Replacing the long-range repulsion in an 11-dot piece of the triangular lattice by a short-range lower bound

The dots, with one orbital each, lie on a triangular grid:

   1
 2   3   4   5   6
       7       8   9
        10  11

The 15 nearest-neighbour bonds are 1–2–3–4–5–6, 8–9, 10–11, 1–3, 3–7, 4–7, 5–8, 6–8, 6–9, 7–10 and 8–11. The Hamiltonian is H = −t Σ hᵢⱼ + U Σ nᵢ↑nᵢ↓ + Σ Vᵢⱼnᵢnⱼ, where hᵢⱼ = Σσ (c†ᵢσ cⱼσ + h.c.) hops along a bond. Here t = 1 and U = 20, so energies are in units of t. The last sum has each pair of dots once. At r spacings apart, Vᵢⱼ is 8/r rounded to 0.01.

E₀ is the lowest energy of this finite extended Hubbard model with four electrons. How much of the repulsion can a short-range model keep, while staying below it as an operator?

Bounds are rounded outwards (lower ones down, upper ones up), and the uniform repulsion W is rounded down. Errors come from the printed numbers.

Up to one-body terms the repulsion is ½Σᵢⱼ Vᵢⱼnᵢnⱼ, with Vᵢᵢ = U. Some of its rows are:
dot 1: 20.00, 8.00, 8.00, 4.62, 3.02, 2.22, 4.00, 2.31, 1.84, 2.67, 2.22
dot 2: 8.00, 20.00, 8.00, 4.00, 2.67, 2.00, 4.62, 2.22, 1.75, 3.02, 2.31
dot 3: 8.00, 8.00, 20.00, 8.00, 4.00, 2.67, 8.00, 3.02, 2.22, 4.00, 3.02
dot 4: 4.62, 4.00, 8.00, 20.00, 8.00, 4.00, 8.00, 4.62, 3.02, 4.62, 4.00
dot 5: 3.02, 2.67, 4.00, 8.00, 20.00, 8.00, 4.62, 8.00, 4.62, 4.00, 4.62
dot 6: 2.22, 2.00, 2.67, 4.00, 8.00, 20.00, 3.02, 8.00, 8.00, 3.02, 4.00

Put xᵢ = nᵢ − ρᵢ, with ρ = (0.46, 0.5, 0.17, 0.37, 0.27, 0.31, 0.2, 0.12, 0.66, 0.54, 0.4) rounded from the density of H's numerical ground state, so that Σxᵢ = 0; all eigenvalues below are on such neutral vectors. If V − W is positive semidefinite on them, dropping ½x·(V − W)x can only lower the energy. This is Onsager's argument, and it leaves the repulsion W and a one-body potential. The simpler model's ground state, tried in the full H, also gives an upper bound. A uniform on-site W can be as large as V's least eigenvalue, 9.013, whose charge pattern is (−0.004, 0.08, −0.12, 0.44, −0.51, 0.19, −0.27, 0.45, −0.23, 0.28, −0.30). With W = 9.01, the dropped term's mean in H's numerical ground state is spread over V's eigenvectors as follows.

eigenvalue v | ⟨x²⟩ along it | ½(v − 9.01)⟨x²⟩
9.013 | 0.3014 | 0.0005
9.489 | 0.3185 | 0.076
10.514 | 0.2487 | 0.187
10.982 | 0.3459 | 0.341
12.024 | 0.4255 | 0.641
12.968 | 0.2952 | 0.584
14.791 | 0.1575 | 0.455
19.242 | 0.0938 | 0.480
22.454 | 0.0476 | 0.320
31.953 | 0.0471 | 0.540

A small semidefinite program then chooses, for each of three ranges, a W that is positive semidefinite on neutral vectors and makes that mean nearly least, and V − W ⪰ 0 is checked exactly after rounding. The longest-ranged W is not shown. The table has each entry where some W isn't 0.

dot or pair | V | W on-site | W up to one bond
1 | 20.00 | 12.00 | 16.42
2 | 20.00 | 11.36 | 16.86
3 | 20.00 | 9.27 | 14.62
4 | 20.00 | 9.24 | 12.80
5 | 20.00 | 7.55 | 14.38
6 | 20.00 | 9.80 | 15.39
7 | 20.00 | 7.98 | 12.14
8 | 20.00 | 6.61 | 12.47
9 | 20.00 | 11.84 | 14.31
10 | 20.00 | 9.47 | 14.82
11 | 20.00 | 11.04 | 14.10
1–2 | 8.00 | 0 | 5.02
1–3 | 8.00 | 0 | 4.12
2–3 | 8.00 | 0 | 4.06
3–4 | 8.00 | 0 | 2.41
3–7 | 8.00 | 0 | 1.90
4–5 | 8.00 | 0 | 2.57
4–7 | 8.00 | 0 | 1.92
5–6 | 8.00 | 0 | 3.36
5–8 | 8.00 | 0 | 2.14
6–8 | 8.00 | 0 | 2.37
6–9 | 8.00 | 0 | 3.28
7–10 | 8.00 | 0 | 2.22
8–9 | 8.00 | 0 | 1.99
8–11 | 8.00 | 0 | 1.99
10–11 | 8.00 | 0 | 3.03

Each interacting model's energy is certified by Cholesky factorization in every spin sector, in about 0.9 s. The best determinant found, which breaks spin symmetry with |n↑ − n↓| up to 0.66, gives 14.798, which is 0.428 above the last row's upper bound. Errors are measured from that bound, as shares of this correlation energy.

W | largest eigenvalue of V − W | dropped term's mean in H's state | Σ⟨nᵢ↑nᵢ↓⟩ in the simpler model | E₀ ≥ | E₀ ≤ | lower bound's error
none (Hartree) | 31.95 | 13.902 | 0.55 | −6.138 | 23.179 | 4792%
uniform on-site | 22.94 | 3.625 | 0.08 | 9.105 | 16.873 | 1230%
on-site | 22.17 | 2.558 | 0.07 | 10.155 | 16.724 | 985%
up to one bond | 10.25 | 0.752 | 0.01 | 13.541 | 14.462 | 194%
up to two bonds | 2.69 | 0.176 | 0.01 | 14.183 | 14.395 | 44%
all of V | 0.00 | 0.000 | 0.01 | 14.369 | 14.370 | –

A lower bound loses the dropped mean plus whatever the simpler model gains by relaxing: in the row “on-site”, 2.558 + 1.657 = 4.215. Cutting V off in the fluctuations x, while keeping the one-body potential, isn't safe. Taking U alone or U and the bonds' Vᵢⱼ as W leaves least eigenvalues of −10.99 and −11.18 in V − W, and gives energies of about 20.442 and 13.982, the first of which is above E₀. The uniform model's lowest state is a singlet, while the full model's is a triplet.